Elementary eigenfunctions of NaH¹¹⁺ at E = −2

An electron in ℝ³ has H = −½Δ − 11/r_A − 1/r_B in atomic units, with A and B fixed R apart. In ξ = (r_A+r_B)/R and η = (r_B−r_A)/R, some eigenfunctions are an exponential times a polynomial. At which distances does that happen for axial angular momentum 1 and energy −2? Which levels are these, and what bounds follow at other R?

Bounds are rounded outwards (lower ones down, upper ones up). Slacks come from the printed bounds.

Put p = R and ψ = (x+iy)f(ξ)g(η), with AB along z. Then 2r_Ar_B(H + 2) acts on fg as X + Y, where
X = −(ξ²−1)∂² − 4ξ∂ + p²(ξ²−1) − 12pξ and Y = −(1−η²)∂² + 4η∂ + p²(1−η²) − 10pη,
the last coefficients being R times the charges' sum 12 and difference 10. A solution needs Xf = αf and Yg = −αg. With s = ξ − 1, X acts as follows on the powers of s that multiply e^(−ps):
1 → −8p − 8ps,
s → −4 + (−4p − 4)s − 6ps²,
s² → −12s − 10s² − 4ps³,
s³ → −24s² + (4p − 18)s³ − 2ps⁴,
s⁴ → −40s³ + (8p − 28)s⁴.
So it keeps polynomials of degree 4. In w = −η − 1, −Y has the same form, and keeps those of degree 3:
1 → −6p − 6pw,
w → −4 + (−2p − 4)w − 4pw²,
w² → −12w + (2p − 10)w² − 2pw³,
w³ → −24w² + (6p − 18)w³.

The leading minors of α minus the first tridiagonal matrix are
α + 8p,
α² + 12pα + 4α + 32p²,
α³ + 12pα² + 14α² + 32p²α + 48pα + 40α − 256p²,
α⁴ + 8pα³ + 32α³ − 16p²α² + 112pα² + 292α² − 128p³α − 1024p²α + 320pα + 720α − 2048p³ − 4608p²,
α⁵ + 60α⁴ − 80p²α³ + 1188α³ − 3328p²α² + 8896α² + 1024p⁴α − 39680p²α + 20160α + 16384p⁴ − 129024p².
The leading minors of α minus the second tridiagonal matrix are
α + 6p,
α² + 8pα + 4α + 12p²,
α³ + 6pα² + 14α² − 4p²α + 24pα + 40α − 24p³ − 168p²,
α⁴ + 32α³ − 40p²α² + 292α² − 768p²α + 720α + 144p⁴ − 3024p².
Eliminating α, the two determinants share a root, for p ≠ 0, exactly when 22325625p¹² − 186374925p¹⁰ − 731820474p⁸ − 1111883542p⁶ + 9081799353p⁴ + 7225561827p² − 2771173944 = 0. That has 3 positive roots. The zeros of f on ξ > 1 and of g on |η| < 1 then say which level it is, by Sturm's theorem, and it is named after its united-atom limit.

p ≈ 0.5343, R₀ in [0.53425, 0.53426], α ≈ −4.34: f ≈ (ξ+0.42)(ξ−3.33)(ξ−6.87)(ξ−12.36)e^(−pξ) has 3 nodes and g ≈ (η+9.03)(η+4.12)(η−0.37)e^(pη) has one node, so this is 6dπ.
p ≈ 1.664, R₀ in [1.6638, 1.6639], α ≈ −12.93: f ≈ (ξ+0.79)(ξ+0.25)(ξ−1.93)(ξ−3.64)e^(−pξ) has 2 nodes and g ≈ (η+2.46)(η−0.17)(η−0.76)e^(pη) has 2 nodes, so this is 6fπ.
p ≈ 3.366, R₀ in [3.366, 3.3661], α ≈ −28.52: f ≈ (ξ+0.90)(ξ+0.64)(ξ+0.17)(ξ−1.63)e^(−pξ) has one node and g ≈ (η−0.08)(η−0.60)(η−0.88)e^(pη) has 3 nodes, so this is 6gπ.

By the virial theorem the product RE falls along a level as R grows. So (−2)R₀/R is a lower bound at every R < R₀, and an upper bound at every R > R₀. Here it is beside enclosures from long Laguerre and Legendre series with proved tails, the slack being its distance from their nearer end:
level | R | bound | enclosure | slack/(−E)
6dπ | 0.5 | E ≥ −2.138 | [−2.002, −2.001] | 6.8%
6dπ | 0.55 | E ≤ −1.942 | [−2.000, −1.999] | 2.9%
6fπ | 1.5 | E ≥ −2.219 | [−2.009, −2.008] | 10%
6fπ | 1.8 | E ≤ −1.848 | [−1.993, −1.992] | 7.2%
6gπ | 3.2 | E ≥ −2.104 | [−2.010, −2.009] | 4.7%
6gπ | 3.5 | E ≤ −1.923 | [−1.993, −1.992] | 3.5%